Inner projections for two particles in a two-dimensional trap, with van der Waals repulsion

Two particles in ℝ² have H = ½(p₁² + p₂² + r₁² + r₂²) + V in oscillator units, with V = 100/r⁶ at distance r. E is the lowest level with relative angular momentum 2 (as for bosons) and an unexcited centre of mass.

Bounds are rounded outwards (lower ones down, upper ones up). Gaps come from the printed numbers.

Write the state as f(r) times the free r² exp(−r²/4). On f, H = 4 + K + V, and means ⟨…⟩ have the weight r⁵ exp(−r²/2). Here Krᵏ = k rᵏ − k(k + 4) rᵏ⁻², so Kr = −5/r + r and Kr² = −12 + 2r². Its levels are 0, 2, 4, … ⟨Krᵏ⟩ = 0 and ⟨r⟩ = μ = (15/8)√(π/2) ≈ 2.349964 give ⟨r⁻¹⟩ = (1/5)μ, ⟨r²⟩ = 6, ⟨r³⟩ = 7μ, ⟨r⁴⟩ = 48, ⟨r⁵⟩ = 63μ, ⟨r⁶⟩ = 480, ⟨r⁷⟩ = 693μ, ⟨r⁸⟩ = 5760, ⟨r⁹⟩ = 9009μ and ⟨r¹⁰⟩ = 80640.

Schwarz's inequality gives V ≥ |g⟩⟨g|/⟨g²/V⟩ for any g. Choosing g = (K − ε)f makes this weaker repulsion solvable: it lifts as many of K's levels above ε as the quadratic form G = ⟨fg⟩ + ⟨g²/V⟩ has negative directions. Try f = 1, with Kf = 0 and 1/V = r⁶/100:
⟨r⁶f²⟩ = ⟨r⁶⟩ = 480.
So G = (24/5)ε² − ε, negative from 0 to 0.208. Hence E − 4 ≥ 0.208.

At ε = 0.87, one level must be lifted:
f = 1 − 0.91r + 0.037r²
g = 4.55/r − 1.314 − 0.1183r + 0.04181r²
⟨fg⟩ ≈ ⟨4.55/r − 5.4545 + 1.24579r + 0.100845r² − 0.0424242r³ + 0.00154697r⁴⟩ ≈ −0.40701
⟨g²/V⟩ ≈ ⟨0.207025r⁴ − 0.119574r⁵ + 0.00650066r⁶ + 0.00691363r⁷ − 0.000958818r⁸ − 0.0000989225r⁹ + 0.0000174808r¹⁰⟩ ≈ 0.40647.
G ≈ −0.00054 < 0, so E − 4 ≥ 0.87. Bazley's projection on 1, 2, 4, 8 and 16 of K's eigenfunctions gives 0.208, 0.500, 0.836, 0.8902 and 0.8960.

Building f from the first n of 1, r, r², …, with Rayleigh–Ritz in r, r², r³, …, encloses E − 4. Gaps are relative to V's shift of this level, about 0.898.
n | lower | upper | gap | time
2 | 0.80 | 0.97 | 19% | 6 ms
3 | 0.870 | 0.945 | 8.4% | 7 ms
4 | 0.870 | 0.930 | 6.7% | 10 ms
6 | 0.891 | 0.903 | 1.3% | 20 ms
8 | 0.8965 | 0.9009 | 0.49% | 30 ms
12 | 0.89814 | 0.89872 | 0.065% | 60 ms
16 | 0.89828 | 0.89840 | 0.013% | 0.11 s
24 | 0.8983253 | 0.8983296 | 0.00048% | 0.25 s
So 4.8983253 ≤ E ≤ 4.8983296.